Lehmann's and Ritz's bounds from two functions for a well between two plateaus

(a) A particle on the line has H = −d²/dx² + V with V = 4 tanh⁴x + (1/4) tanh²x − (1/4) tanh x (ħ²/2m = 1). E₀ < E₁ < … are its levels. Enclose E₀ and E₁ with 2 × 2 matrices.
(b) As in (a), with V = 4 tanh⁴x + (1/4) tanh²x − (1/2) tanh x.

Bounds, including those on roots, are rounded outwards (lower ones down, upper ones up). Percentage gaps come from the rounded numbers as printed.

(a) Put t = tanh x ∈ (−1, 1), so that t′ = 1 − t² and V = 4t⁴ + t²/4 − t/4, which tends to 9/2 on the left and 4 on the right.

Let E₂ mean the edge of the continuum if there is no third level. The Rosen–Morse potential V₀ = 70t²/9 − 7t/45 has levels eₙ = 70/9 − (7/3 − n)² − (49/8100)/(7/3 − n)² while 7/3 − n > √70/30, and a continuum from 343/45. Since
  V − V₀ + 73/20 = 4t⁴ − 271t²/36 − 17t/180 + 73/20 = 4(t² − 11/12)² + (1 − t)(7t/36 + 13/45) ≥ 0
min–max gives E₂ ≥ 6851/900 − 73/20 = 1783/450 > 47/12.

Put K = H − 47/12, and take χ₁ = φ = sech x and χ₂ = tφ. Then Kχ₁ = (4t⁴ − 7t²/4 − t/4 − 35/12)φ and Kχ₂ = (4t⁵ − 23t³/4 − t²/4 + 13t/12)φ. Averaging over the normalized φ², (n + 2)⟨tⁿ⁺¹⟩ = n⟨tⁿ⁻¹⟩, so ⟨t⟩ = 0, ⟨t²⟩ = 1/3, ⟨t³⟩ = 0, ⟨t⁴⟩ = 1/5, ⟨t⁵⟩ = 0, ⟨t⁶⟩ = 1/7, ⟨t⁷⟩ = 0, ⟨t⁸⟩ = 1/9, ⟨t⁹⟩ = 0 and ⟨t¹⁰⟩ = 1/11. Then
  A₁₁ = (χ₁, Kχ₁) = ⟨4t⁴ − 7t²/4 − t/4 − 35/12⟩ = 4/5 − 7/12 − 35/12 = −27/10
  A₁₂ = (χ₁, Kχ₂) = ⟨4t⁵ − 23t³/4 − t²/4 + 13t/12⟩ = −1/12
  A₂₂ = (χ₂, Kχ₂) = ⟨4t⁶ − 23t⁴/4 − t³/4 + 13t²/12⟩ = 4/7 − 23/20 + 13/36 = −137/630
  B₁₁ = (Kχ₁, Kχ₁) = ⟨16t⁸ − 14t⁶ − 2t⁵ − 973t⁴/48 + 7t³/8 + 493t²/48 + 35t/24 + 1225/144⟩ = 16/9 − 2 − 973/240 + 493/144 + 1225/144 = 1837/240
  B₁₂ = (Kχ₁, Kχ₂) = ⟨16t⁹ − 30t⁷ − 2t⁶ + 131t⁵/48 + 15t⁴/8 + 239t³/16 + 11t²/24 − 455t/144⟩ = −2/7 + 3/8 + 11/72 = 61/252
  B₂₂ = (Kχ₂, Kχ₂) = ⟨16t¹⁰ − 46t⁸ − 2t⁷ + 2003t⁶/48 + 23t⁵/8 − 595t⁴/48 − 13t³/24 + 169t²/144⟩ = 16/11 − 46/9 + 2003/336 − 119/48 + 169/432 = 7211/33264
and the overlaps are S = [[1, 0], [0, 1/3]]. A is negative definite, with determinant 14621/25200.

Write E = 47/12 − s. Ritz's det(A + sS) = 0 is 8400s² − 28160s + 14621 = 0, with roots of at least 2.71 and 0.642. Lehmann's det(B + sA) = 0 is 162117648s² − 617356992s + 447258845 = 0, with roots of at most 2.835 and 0.974. The latter is Ritz's method for 1/K on the vectors Kχ, and gives lower bounds on E₀ and E₁, since K has no third negative level.

So 1.081 ≤ E₀ ≤ 1.207 and 2.942 ≤ E₁ ≤ 3.275, gaps of 6.0% and 16% of the numerical spacing. The uncertified numerical values are 1.1107 and 3.2283.

(b) Put t = tanh x ∈ (−1, 1), so that t′ = 1 − t² and V = 4t⁴ + t²/4 − t/2, which tends to 19/4 on the left and 15/4 on the right.

The Rosen–Morse potential V₀ = 70t²/9 − 7t/18 has levels eₙ = 70/9 − (7/3 − n)² − (49/1296)/(7/3 − n)² while 7/3 − n > √7/6, and a continuum from 133/18. Since
  V − V₀ + 11/3 = 4t⁴ − 271t²/36 − t/9 + 11/3 = 4(t² − 11/12)² + (1 − t)(7t/36 + 11/36) ≥ 0
min–max gives E₂ ≥ 133/18 − 11/3 = 67/18 > 37/10.

Put K = H − 37/10, and take χ₁ = φ = e^(x/2) sech x and χ₂ = tφ. Then Kχ₁ = (4t⁴ − 7t²/4 + t/2 − 59/20)φ and Kχ₂ = (4t⁵ − 23t³/4 + 3t²/2 + 21t/20 − 1)φ. Averaging over the normalized φ², (n + 2)⟨tⁿ⁺¹⟩ = n⟨tⁿ⁻¹⟩ + ⟨tⁿ⟩, so ⟨t⟩ = 1/2, ⟨t²⟩ = 1/2, ⟨t³⟩ = 3/8, ⟨t⁴⟩ = 3/8, ⟨t⁵⟩ = 5/16, ⟨t⁶⟩ = 5/16, ⟨t⁷⟩ = 35/128, ⟨t⁸⟩ = 35/128, ⟨t⁹⟩ = 63/256 and ⟨t¹⁰⟩ = 63/256. Then
  A₁₁ = (χ₁, Kχ₁) = ⟨4t⁴ − 7t²/4 + t/2 − 59/20⟩ = 3/2 − 7/8 + 1/4 − 59/20 = −83/40
  A₁₂ = (χ₁, Kχ₂) = ⟨4t⁵ − 23t³/4 + 3t²/2 + 21t/20 − 1⟩ = 5/4 − 69/32 + 3/4 + 21/40 − 1 = −101/160
  A₂₂ = (χ₂, Kχ₂) = ⟨4t⁶ − 23t⁴/4 + 3t³/2 + 21t²/20 − t⟩ = 5/4 − 69/32 + 9/16 + 21/40 − 1/2 = −51/160
  B₁₁ = (Kχ₁, Kχ₁) = ⟨16t⁸ − 14t⁶ + 4t⁵ − 1643t⁴/80 − 7t³/4 + 423t²/40 − 59t/20 + 3481/400⟩ = 35/8 − 35/8 + 5/4 − 4929/640 − 21/32 + 423/80 − 59/40 + 3481/400 = 17303/3200
  B₁₂ = (Kχ₁, Kχ₂) = ⟨16t⁹ − 30t⁷ + 8t⁶ + 197t⁵/80 − 19t⁴/2 + 127t³/8 − 43t²/20 − 1439t/400 + 59/20⟩ = 63/16 − 525/64 + 5/2 + 197/256 − 57/16 + 381/64 − 43/40 − 1439/800 + 59/20 = 9413/6400
  B₂₂ = (Kχ₂, Kχ₂) = ⟨16t¹⁰ − 46t⁸ + 12t⁷ + 3317t⁶/80 − 101t⁵/4 − 393t⁴/40 + 293t³/20 − 759t²/400 − 21t/10 + 1⟩ = 63/16 − 805/64 + 105/32 + 3317/256 − 505/64 − 1179/320 + 879/160 − 759/800 − 21/20 + 1 = 3313/6400
and the overlaps are S = [[1, 1/2], [1/2, 1/2]]. A is negative definite, with determinant 6731/25600.

Write E = 37/10 − s. Ritz's det(A + sS) = 0 is 6400s² − 18560s + 6731 = 0, with roots of at least 2.475 and 0.424. Lehmann's det(B + sA) = 0 is 10769600s² − 38535840s + 26045109 = 0, with roots of at most 2.674 and 0.905.

So 1.026 ≤ E₀ ≤ 1.225 and 2.795 ≤ E₁ ≤ 3.276, gaps of 9.5% and 23% of the numerical spacing. The uncertified numerical values are 1.0893 and 3.1920.